Lower bounds from smaller clusters, for t d K⁻ μ⁻ μ⁻

Five point charges move in continuous three-dimensional space, with H = Σ pᵢ²/2mᵢ + Σᵢ<ⱼ qᵢqⱼ/rᵢⱼ and ħ = 1. Particles 1 to 5 are t, d, K⁻, μ⁻, μ⁻, with charges +1, +1, −1, −1, −1 and masses 26.58, 17.75, 4.672, 1, 1 in muon masses, so that energies are in muonic hartree. Only Coulomb forces act, and nothing decays. E is the bottom of the spectrum, at zero total momentum, with identical particles symmetric in space. Labels such as 13 name groups of particles. Bound E by splitting H.

Bounds are rounded outwards (lower ones down, upper ones up), with each ν in the sums over pairs rounded down. Gaps, and percentages of them, come from the printed numbers.

If H is split into pieces, E is at least the sum of their ground energies. An attraction −g/r with kinetic energy νk²/2, where the momentum k is conjugate to the separation, has the ground energy −g²/(2ν). An isolated pair has ν = 1/mᵢ + 1/mⱼ:
attracting pairs | g | ν | energy alone
13 | 1 | 1/26.58 + 1/4.672 | −1.987
14, 15 | 1 | 1/26.58 + 1 | −0.4819
23 | 1 | 1/17.75 + 1/4.672 | −1.849
24, 25 | 1 | 1/17.75 + 1 | −0.4733

Drop the repulsions (12, 34, 35, 45) and divide each particle's kinetic energy equally among its attractions. Rounded down, the pairs get ν₁₃ = 0.1195; ν₁₄ = ν₁₅ = 0.5125; ν₂₃ = 0.1257; ν₂₄ = ν₂₅ = 0.5187, so E ≥ −½[1/0.1195 + 2 × 1/0.5125 + 1/0.1257 + 2 × 1/0.5187] ≥ −12.0410. Better, particle 1 gives all to 13; 2 gives all to 23; 3 gives 0.54 to 13 and 0.46 to 23; 4 gives 0.5 to 14 and 0.5 to 24; 5 gives 0.5 to 15 and 0.5 to 25. Then ν₁₃ = 0.1532; ν₁₄ = ν₁₅ = ν₂₄ = ν₂₅ = 0.5; ν₂₃ = 0.1547, and E ≥ −½[1/0.1532 + 4 × 1/0.5 + 1/0.1547] ≥ −10.4958.

At zero total momentum p₁ can be eliminated, and any combination Σcₙpₙ with cⱼ − cᵢ = 1 (and c₁ = 0) is conjugate to the separation of i and j. A semidefinite program picks
k₁₃ = 0.435p₂ + p₃ + 0.252p₄ + 0.252p₅, ν₁₃ = 0.1952
k₁₄ = 0.058p₂ + 0.033p₃ + p₄ + 0.037p₅, ν₁₄ = 0.541
k₁₅ = 0.058p₂ + 0.033p₃ + 0.037p₄ + p₅, ν₁₅ = 0.541
k₂₃ = −0.486p₂ + 0.514p₃ − 0.174p₄ − 0.174p₅, ν₂₃ = 0.204
k₂₄ = −0.067p₂ − 0.023p₃ + 0.933p₄ − 0.021p₅, ν₂₄ = 0.544
k₂₅ = −0.067p₂ − 0.023p₃ − 0.021p₄ + 0.933p₅, ν₂₅ = 0.544
To three decimals, Σνk² is 0.094p₂² + 0.251p₃² + 1.034p₄² + 1.034p₅² + 0.075p₂·p₃ + 0.076p₂·p₄ + 0.076p₂·p₅ + 0.076p₃·p₄ + 0.076p₃·p₅ + 0.075p₄·p₅, and twice the kinetic energy is 0.094p₂² + 0.252p₃² + 1.038p₄² + 1.038p₅² + 0.075p₂·p₃ + 0.075p₂·p₄ + 0.075p₂·p₅ + 0.075p₃·p₄ + 0.075p₃·p₅ + 0.075p₄·p₅. Unrounded, the latter minus the former is positive semidefinite. So E ≥ −½[1/0.1952 + 2 × 1/0.541 + 1/0.204 + 2 × 1/0.544] ≥ −8.6992.

A triple can also keep part of a repulsion. Each takes a positive part of the kinetic form, which fixes its three ν (rounded here, with their shares of the isolated values; the rest of each is spent in triples that lack that pair). Its energy is at least inf (hφ)/φ for its Hamiltonian h and any φ > 0 (Barta). Here log φ is a polynomial of 255 terms in compactified distances, and Bernstein expansions verify the infimum. With optimized shares:
134 (and likewise 135): potential −0.17/r₁₃ − 0.51/r₁₄ + 0.52/r₃₄, with ν₁₃ = 0.03535 (14%), ν₁₄ = 0.31813 (31%), ν₃₄ = 0.14139 (12%). Its pair 13 alone would have −0.4088, and the triple is above −0.41563.
145: potential −0.42/r₁₄ − 0.42/r₁₅ + 0.46/r₄₅, with ν₁₄ = 0.2515 (24%), ν₁₅ = 0.2515 (24%), ν₄₅ = 0.3991 (20%). Its pair 14 alone would have −0.3507, and the triple is above −0.35329.
234 (and likewise 235): potential −0.155/r₂₃ − 0.43/r₂₄ + 0.48/r₃₄, with ν₂₃ = 0.03582 (13%), ν₂₄ = 0.27570 (26%), ν₃₄ = 0.11276 (9.3%). Its pair 23 alone would have −0.3354, and the triple is above −0.34009.
245: potential −0.5/r₂₄ − 0.5/r₂₅ + 0.54/r₄₅, with ν₂₄ = 0.3012 (29%), ν₂₅ = 0.3012 (29%), ν₄₅ = 0.3513 (18%). Its pair 24 alone would have −0.4150, and the triple is above −0.42018.
123: potential −0.66/r₁₃ − 0.69/r₂₃ + 0.83/r₁₂, with ν₁₃ = 0.1743 (69%), ν₂₃ = 0.1905 (70%), ν₁₂ = 0.0004 (0.43%). Its pair 13 alone would have −1.250, and the triple is above −1.26258.
124 (and likewise 125): potential −0.07/r₁₄ − 0.07/r₂₄ + 0.085/r₁₂, with ν₁₄ = 0.05824 (5.6%), ν₂₄ = 0.05857 (5.5%), ν₁₂ < 0.00001. Its pair 14 alone would have −0.04207, and the triple is above −0.04353.
So E ≥ −2 × 0.41563 − 0.35329 − 2 × 0.34009 − 0.42018 − 1.26258 − 2 × 0.04353 ≥ −3.6346.

From above, 300 correlated Gaussians give E ≤ −2.5935, in ball arithmetic. Relative to that energy:
pieces | E ≥ | gap | seconds
pairs, equal shares | −12.0410 | 364% | –
pairs, tuned shares | −10.4958 | 305% | –
pairs, mixed momenta | −8.6992 | 235% | 0.06
triples | −3.6346 | 40% | 190
Thus −3.6346 ≤ E ≤ −2.5935, from the row for triples. Triples close 83% of the gap that pairs leave.

The rest is uncertified. The triples' own trial energies add up to −3.5885, so up to about 4.4% of their gap comes from bounding them, and the rest from the splitting. With the repulsions dropped, the best triples would give about −8.33. In the Gaussian state the repulsion is 1.41 (12), 1.15 (34, 35) and 0.306 (45), or 47% of the pairs' gap of 6.1057. Each triple's mean in that state exceeds its bound. The last column is the loss, relative to |E|, of the best splitting without that triple and its copies.
triple | mean | excess, over all copies | loss without it
134 (×2) | −0.28983 | 0.25160 | 17%
145 | −0.24964 | 0.10365 | 5.4%
234 (×2) | −0.18697 | 0.30624 | 15%
245 | −0.31112 | 0.10906 | 6.7%
123 | −1.17339 | 0.08919 | 63%
124 (×2) | 0.04709 | 0.18124 | 3.7%

The relaxations' optimal ⟨1/r⟩, beside the Gaussian state's:
pairs | coupling | pairs' optimum | triples' optimum | Gaussians
12 | +1 | dropped | 0.41 | 1.41
13 | −1 | 5.12 | 2.2 | 3.17
14, 15 | −1 | 1.85 | 0.85 | 0.614
23 | −1 | 4.90 | 2.0 | 2.38
24, 25 | −1 | 1.84 | 0.85 | 0.638
34, 35 | +1 | dropped | under 0.02 | 0.574
45 | +1 | dropped | 0.036 | 0.306